Casimir bounds for Ni₅ as a centred tetrahedron

All 5 sites are Ni²⁺ (s = 1). H = Σ J Sᵢ·Sⱼ over 10 bonds (model values, cm⁻¹):
J = 20 on 1–5, 2–5, 3–5, 4–5
J = 8 on 1–2, 1–3, 1–4, 2–3, 2–4, 3–4
Bound E₀, the lowest of its 243 energies, by splitting H into solvable pieces.

Bounds are rounded outwards (lower ones down, upper ones up). Gaps come from the printed bounds.

If H is a sum of pieces, E₀ is at least the sum of their lowest eigenvalues. S(A) sums the spins on the sites A, so S(A)² = Σ s(s+1) + 2Σ Sᵢ·Sⱼ. Two such spins of sizes a and b, coupled to c (written a ⊗ b → c), have S(A)·S(B) = [c(c+1) − a(a+1) − b(b+1)]/2. Images are under the 24 symmetries generated by (3 4), (1 2) and (2 3).

Minimizing each bond, E₀ ≥ −6×8×1×(1 + 1) − 4×20×1×(1 + 1) = −256. That would need S₁·S(2,3,4,5) = −4×2 = −8, below its minimum −5.

A star is a site with some of its neighbours. A linear program shares the couplings among stars:
  4 S₁·S(2,3,4,5) ≥ −4×1×(4 + 1) = −20; likewise S₂·S(1,3,4,5), S₃·S(1,2,4,5) and S₄·S(1,2,3,5)
  16 S₅·S(1,2,3,4) ≥ −16×1×(4 + 1) = −80
Pairs in several pieces get their full J: 2×4 = 8 on 1–2; 16 + 4 = 20 on 1–5 (and pairs equivalent by symmetry). So E₀ ≥ −4×20 − 80 = −160. No weights do better: ⟨Sᵢ·Sⱼ⟩ = −1.25 on 1–2, 1–3, 1–4, 1–5, 2–3, 2–4, 2–5, 3–4, 3–5, 4–5 obeys all such inequalities at this energy. But it makes S(1…5)² = 10 + 2×(−10×1.25) = −15, below its minimum 0.

Adding cliques:
  4 S(1…5)² ≥ 0
  12 S₅·S(1,2,3,4) ≥ −12×1×(4 + 1) = −60
Pairs in several pieces get their full J: 12 + 8 = 20 on 1–5. Subtract the squares' s(s+1) terms, 20×2 = 40. So E₀ ≥ −60 − 40 = −100. Bicliques such as S(1,2)·S(3,4,5) gain nothing.

S(A)², S(B)² and S(A)·S(B) commute, so mixed pieces are solvable too, bonded or not:
  20 S₅·S(1,2,3,4) + 4 S(1,2,3,4)² is least at 1 ⊗ 2 → 1: 20×(−3) + 4×6 = −36
Subtract the squares' s(s+1) terms, 16×2 = 32. So E₀ ≥ −36 − 32 = −68.

Any state's mean energy bounds E₀ from above. A collinear state with 2, 3, 4 down frustrates 1–5, 2–3, 2–4, 3–4 and gives −3×20 − 3×8 + 3×8 + 20 = −40. In a coupled state Sᵢ acts as gᵢS(A) (projection theorem), with g = 1 at first. Joining A to B adds the energy K times the product S(A)·S(B), where K = Σ J gᵢgⱼ over the bonds between them:
  Align S(1,5) to 2: g = 1/2, inner bonds 20×1 = 20.
  Align S(2,3,4) to 3: g = 1/3, inner bonds 3×8×1 = 24.
  S(1,5) with S(2,3,4), 2 ⊗ 3 → 1: product (2 − 6 − 12)/2 = −8, K = 3×8×(1/3)×(1/2) + 3×20×(1/3)×(1/2) = 14, energy −112.
So E₀ ≤ 20 + 24 − 112 = −68, with S = 1.

method | certified E₀ | relative gap to −68.000
10 bonds | ≥ −256.000 | 276%
+ 55 stars | ≥ −160.000 | 135%
+ 16 cliques | ≥ −100.000 | 47%
+ 25 bicliques | ≥ −100.000 | 47%
1 piece as above | ≥ −68.000 | 0
SDP, ⟨O†O⟩ ≥ 0 for O linear in the spins (2 moments, <0.1 s) | ≥ −82.001 | 21%
SDP, O quadratic (9 moments, <0.1 s) | ≥ −68.0001 | <0.001%
collinear | ≤ −40.000 | 41%
coupled | ≤ −68.000 | 0

The bounds meet: E₀ = −68 cm⁻¹ exactly, and the coupled state minimizes every piece of the last split at once.